Magnetization steps of spins 1/2 on a sawtooth ring of 10 triangles

All 20 sites have spin s = 1/2. H = Σ J Sᵢ·Sⱼ over 30 bonds:
J = 3 on 1–3, 1–19, 3–5, 5–7, 7–9, 9–11, 11–13, 13–15, 15–17, 17–19
J = 1 on the path 1–2–…–20, 1–20
Bound the lowest energy E(S) of each total spin. With M the total Sᶻ, which M are provably the ground state's in H − hM?

Bounds on E(S) are rounded outwards (lower ones down, upper ones up). Gaps, steps and percentages come from the printed numbers.

The polarized state has E(10) = 20×0.25 + 10×0.75 = 12.5. A magnon Σ uᵢS⁻ᵢ lowers this by ε if εuᵢ = Σⱼ J sⱼ(uᵢ − uⱼ). Here Σⱼ J sⱼ is 4 on {1,3,5,7,9,11,13,15,17,19} and 1 on {2,4,6,8,10,12,14,16,18,20}, which leads to ε(ε − 1)(ε − 2)(ε − 7)(ε⁴ − (17/2)ε³ + (41/2)ε² − (63/4)ε + 49/16)²(ε⁴ − (23/2)ε³ + 39ε² − (175/4)ε + 245/16)² = 0. The largest ε is 7. Magnons are bosons whose hard cores and SᶻSᶻ repulsion (J > 0) only raise the energy, so E(10 − k) ≥ 12.5 − 7k, and ε is the saturation field. A mode with this ε has u = 1 on {1,5,9,13,17} and −1 on {3,7,11,15,19}, and 0 elsewhere.

For S = 6, split H − 3M into solvable pieces and their symmetry images, whose minima add up to a lower bound. S(A) sums the spins on the sites A, and a ⊗ b → c gives the sizes of two spins and of their sum. M′ is a piece's own M:
  S₁·S(3,19) is least at 1/2 ⊗ 1 → 1/2: −1 [10 images]
  0.5 S(1,2,3)² − 1.5M′ is least at spin 1/2: 0.5×0.75 − 1.5×(1/2) = −0.375 [10 images]
Bonds in several pieces get their full J: 3×1 = 3 on 1–3 (and bonds equivalent by symmetry). The pieces' fields total 2×1.5 = 3 on 1, 3, 5, 7, 9, 11, 13, 15, 17, 19; 1.5 on 2, 4, 6, 8, 10, 12, 14, 16, 18, 20. The field missing on single spins costs at most 10×1.5×(1/2) = 7.5. Subtract the squares' s(s+1) terms, 11.25. The sum is −10×1 − 10×0.375 − 7.5 − 11.25 = −32.5, so at M = S, E(S) ≥ −32.5 + 3S.

A moment bound minimizes ⟨H⟩ requiring only ⟨O†O⟩ ≥ 0 for spin polynomials O of a given degree (at degree 3, scalars and vectors on connected sites), and that S² acts as S(S+1) in the moments used. From degree 2 it also uses two facts about a sector's lowest state: ⟨[H, Sᵢ·Sⱼ×Sₖ]⟩ = 0, and ⟨[O, [H, O]]⟩ ≥ 0 for O = Σ c Sᵢ·Sⱼ. At S = 6 the sizes are 15 (<0.1 s), 807 (5 s) and 1500 (8 s) moments. Certified bounds on E(S), with the pieces retuned for each S:
S | multiplets | magnons ≥ | pieces ≥ | degree 1 ≥ | degree 2 ≥ | degree 3 ≥ | trial ≤
9 | 19 | 5.500 | 5.500 | −20.659 | 5.499 | 5.499 | 5.500
8 | 170 | −1.500 | −1.500 | −22.785 | −1.304 | −1.167 | −1.146
7 | 950 | −8.500 | −8.500 | −23.708 | −7.350 | −7.003 | −6.962
6 | 3705 | −15.500 | −14.500 | −23.751 | −11.583 | −11.418 | −11.369
5 | 10,659 | −22.500 | −17.500 | −23.751 | −13.882 | −13.790 | −13.754
4 | 23,256 | −29.500 | −17.500 | −23.751 | −14.363 | −14.110 | −13.876
3 | 38,760 | −36.500 | −17.500 | −23.751 | −14.434 | −14.153 | −13.973
2 | 48,450 | −43.500 | −17.500 | −23.751 | −14.457 | −14.169 | −14.024
1 | 41,990 | −50.500 | −17.500 | −23.751 | −14.463 | −14.176 | −14.061
0 | 16,796 | −57.500 | −17.500 | −23.751 | −14.461 | −14.176 | −14.076

Relative to the spectrum's width, about 12.5 + 14.076 = 26.576, the worst gaps to the trial energies are 163% for magnons (at S = 0), 14% for pieces (at S = 5), 98.4% for degree 1 (at S = 9), 1.8% for degree 2 (at S = 4) and 0.88% for degree 3 (at S = 4).

M = S is lowest wherever its trial energy − hS is below the lower bound − hS′ of every other spin S′. That proves these steps below saturation:
  M = 5 between h = −13.754 + 14.11 = 0.356 and −11.418 + 13.754 = 2.336
  M = 6 between h = −11.369 + 13.79 = 2.421 and −7.003 + 11.369 = 4.366
  M = 7 between h = −6.962 + 11.418 = 4.456 and −1.167 + 6.962 = 5.795
  M = 8 between h = −1.146 + 7.003 = 5.857 and 5.5 + 1.146 = 6.646
  M = 9 between h = 5.5 + 1.167 = 6.667 and 12.5 − 5.5 = 7
The widest of these, at 1/2 of the full M, spans 28% of the saturation field. The table leaves M = 0, 1, 2, 3 and 4 undecided.